Electrons at fillings 1/4, 2/5 and 4/7 of a Landau level that is 90% n = 1 and 10% n = 0, near a weaker dielectric

Spin-polarized electrons on the infinite plane are confined to a Landau level that is 90% n = 1 and 10% n = 0, with ν particles per flux quantum. Lengths are in magnetic lengths ℓ, and energies in e²/ℓ. A half-space with 0.25 times the host's permittivity begins at distance 1.5, which gives each unit charge an image 0.6. The pair potential is v(r) = 1/r + 0.6/√(r² + 9), with transform v̂(k) = 2π(1 + 0.6 exp(−3k))/k. The level's form factor is F = 1 − (9/20)x, with x = k². We bound ε, the least interaction energy per particle less the uniform mean field, in this projected model.

Bounds are rounded outwards: lower ones and their terms down, and upper ones (the trial states' energies) up. Gaps and percentages come from the printed numbers.

The guiding centres Rⱼ have a structure factor s = ⟨|Σⱼ exp(ik·Rⱼ)|²⟩/N ≥ 0, averaged over angles and without the mean density's peak. Write x = k² and [f] = ∫s f exp(−x/2) dx. A particle has on average aₘ = 2ν − 2(−1)ᵐ + [Lₘ] ≥ 0 partners of relative angular momentum m, with Laguerre's Lₘ(x). The statistics make aₘ = 0 for even m. Pairs of holes can't be negative in number either, so aₘ ≥ 8 − 4/ν for odd m. With U = (1 − (9/20)x)² v̂/(4π), ε = ε₀ + [U]/2, where ε₀ = −½∫U exp(−x/2) dx = −0.52438, rounded down. Since s ≥ 0, any W ≤ U has [W] ≤ [U]. A certificate is a W whose moment the constraints bound from below. Interval arithmetic proves each inequality for all x > 0.

Those are the pair constraints. For three-fermion operators O, ⟨O†O + OO†⟩ ≥ 0 gives matrix conditions on the same unknowns. T2 is for a pair with odd m and a hole with angular momentum j about it, up to some m + j. Its diagonal is aₘ/4 + [ψ] ≥ 1, where ψ = 2(i!/(i + l)!) xˡ Lᵢ⁽ˡ⁾(x)² exp(−x/2), i = min(m, j) and l = |m − j|. T1 is for three particles, up to some total angular momentum, and starts with 3a₁ + a₃ ≥ 16 − 16/(3ν).

ν = 1/4. Use T2 for m = 1 and j = 2, with ψ = x(2 − x)² exp(−x/2).
W = 0.1233L₀ + 0.041675L₁ + 0.076L₂ + 0.0064L₃ + 0.0283ψ = 0.247375 − 0.212875x + 0.0952x²/2 − 0.0064x³/6 + 0.0283ψ ≤ U

x | 0.5 | 1 | 2 | 4 | 7.1 | 11 | 15
U | 0.4553 | 0.1558 | 0.0036 | 0.1602 | 0.9043 | 2.352 | 4.268
W | 0.1775 | 0.0982 | 0.0035 | 0.1505 | 0.9038 | 2.349 | 4.204

So [W] = 0.33075 − 0.49475ν + 0.0346a₁ + 0.0064a₃ + 0.0283(a₁/4 + [ψ] − 1), and ε ≥ −0.52438 + 0.10353 = −0.42085.

ν = 2/5. Use T2 for m = 1 and j = 2, with ψ = x(2 − x)² exp(−x/2). The optimum with pair constraints alone violates it, with a₁/4 + [ψ] = 0.706.
W = 0.102L₀ + 0.0255L₁ + 0.074L₂ + 0.007L₃ + 0.018ψ = 0.2085 − 0.1945x + 0.095x²/2 − 0.007x³/6 + 0.018ψ ≤ U

x | 0.5 | 1 | 2.5 | 4 | 7.7 | 10 | 15
U | 0.4553 | 0.1558 | 0.0050 | 0.1602 | 1.095 | 1.937 | 4.268
W | 0.1387 | 0.0713 | 0.0041 | 0.1548 | 1.090 | 1.924 | 4.066

So [W] ≥ 0.15686 + 0.018(a₁/4 + [ψ] − 1) + 0.007(3a₁ + a₃ − 8/3), and ε ≥ −0.52438 + 0.07843 = −0.44595.

ν = 4/7. Use T2 for m = 1 and j = 2, with ψ = x(2 − x)² exp(−x/2). The optimum with pair constraints alone violates it, with a₁/4 + [ψ] = 0.789.
W = 0.113L₀ + 0.03075L₁ + 0.078L₂ + 0.009L₃ + 0.015ψ = 0.23075 − 0.21375x + 0.105x²/2 − 0.009x³/6 + 0.015ψ ≤ U

x | 0.5 | 1 | 2.3 | 4 | 7.5 | 10 | 15
U | 0.4553 | 0.1558 | 0.0004 | 0.1602 | 1.030 | 1.937 | 4.268
W | 0.1500 | 0.0771 | −0.0004 | 0.1522 | 1.028 | 1.908 | 3.796

So [W] ≥ 0.11378 + 0.015(a₁/4 + [ψ] − 1) + 0.009(3a₁ + a₃ − 20/3), and ε ≥ −0.52438 + 0.05689 = −0.46749.

Upper bounds come from Hartree–Fock states. Uniform occupation gives νε₀, and each density wave adds its direct energy less its exchange.

State | ν = 1/4 | ν = 2/5 | ν = 4/7
uniform occupation | −0.1310 | −0.2097 | −0.2996
stripes | −0.3464 (period 5.1) | −0.3934 (period 4.8) | −0.4314 (period 4.8)
triangular Wigner crystal | −0.3846 | −0.4070 | −0.4390 (of holes)
triangular crystal of 2-particle bubbles | −0.3392 | −0.4036 | −0.4389 (of holes)
triangular crystal of 3-particle bubbles | −0.2736 | −0.3793 | −0.4246 (of holes)

Optimized lower bounds follow, first from the pair constraints up to a given m, and last with one group of them left out.

Constraints | ν = 1/4 | ν = 2/5 | ν = 4/7 | Time
s ≥ 0 alone | −0.5244 | −0.5244 | −0.5244 | –
m ≤ 1 | −0.5244 | −0.5244 | −0.5244 | 0.05 s
m ≤ 3 | −0.4225 | −0.4537 | −0.4744 | 0.05 s
m ≤ 5 | −0.4171 | −0.4521 | −0.4728 | 0.06 s
m ≤ 7 | −0.4171 | −0.4521 | −0.4728 | 0.09 s
m ≤ 11 | −0.4166 | −0.4505 | −0.4716 | 0.09 s
m ≤ 15 | −0.4161 | −0.4502 | −0.4714 | 0.1 s
m ≤ 19 | −0.4161 | −0.4501 | −0.4714 | 0.2 s
pairs and T1 to 15 | −0.4161 | −0.4435 | −0.4647 | 0.3 s
pairs and T2 to 4 | −0.4161 | −0.4475 | −0.4695 | 0.2 s
pairs and T2 to 10 | −0.4141 | −0.4379 | −0.4626 | 0.6 s
pairs and T1 to 15 and T2 to 16 | −0.4099 | −0.4353 | −0.4608 | 1.5 s
m ≤ 19 without the statistics' zeros | −0.4166 | −0.4531 | −0.4741 | –
m ≤ 19 without aₘ ≥ 0 | −0.4316 | −0.4501 | −0.4714 | –
m ≤ 19 without hole pairs | – | – | −0.4714 | –

With gaps relative to the best trial state's gain over uniform occupation:
At ν = 1/4, −0.4099 ≤ ε ≤ −0.3846 (10%); T1 and T2 close 20% of the gap that pairs leave.
At ν = 2/5, −0.4353 ≤ ε ≤ −0.4070 (14%); T1 and T2 close 34% of the gap that pairs leave.
At ν = 4/7, −0.4608 ≤ ε ≤ −0.4390 (16%); T1 and T2 close 33% of the gap that pairs leave.

The first amplitudes at the relaxations' optima are uncertified, and 0 means under 0.0005.

m | 1 | 3 | 5 | 7
pseudopotential Vₘ | 0.583 | 0.432 | 0.338 | 0.289
ν = 1/4: aₘ with pair constraints | 0 | 0 | 0.60 | 5.27
with T1 and T2 | 0 | 0 | 2.33 | 0.97
in the best trial state | 0.06 | 0.54 | 1.42 | 1.78
ν = 2/5: aₘ with pair constraints | 0.64 | 0.01 | 5.19 | 1.59
with T1 and T2 | 0.45 | 1.59 | 2.60 | 1.56
in the best trial state | 0.59 | 2.01 | 2.12 | 1.28
ν = 4/7: aₘ with pair constraints | 1.60 | 1.14 | 4.86 | 2.24
with T1 and T2 | 1.47 | 2.27 | 3.00 | 2.26
in the best trial state | 1.56 | 2.66 | 2.56 | 1.95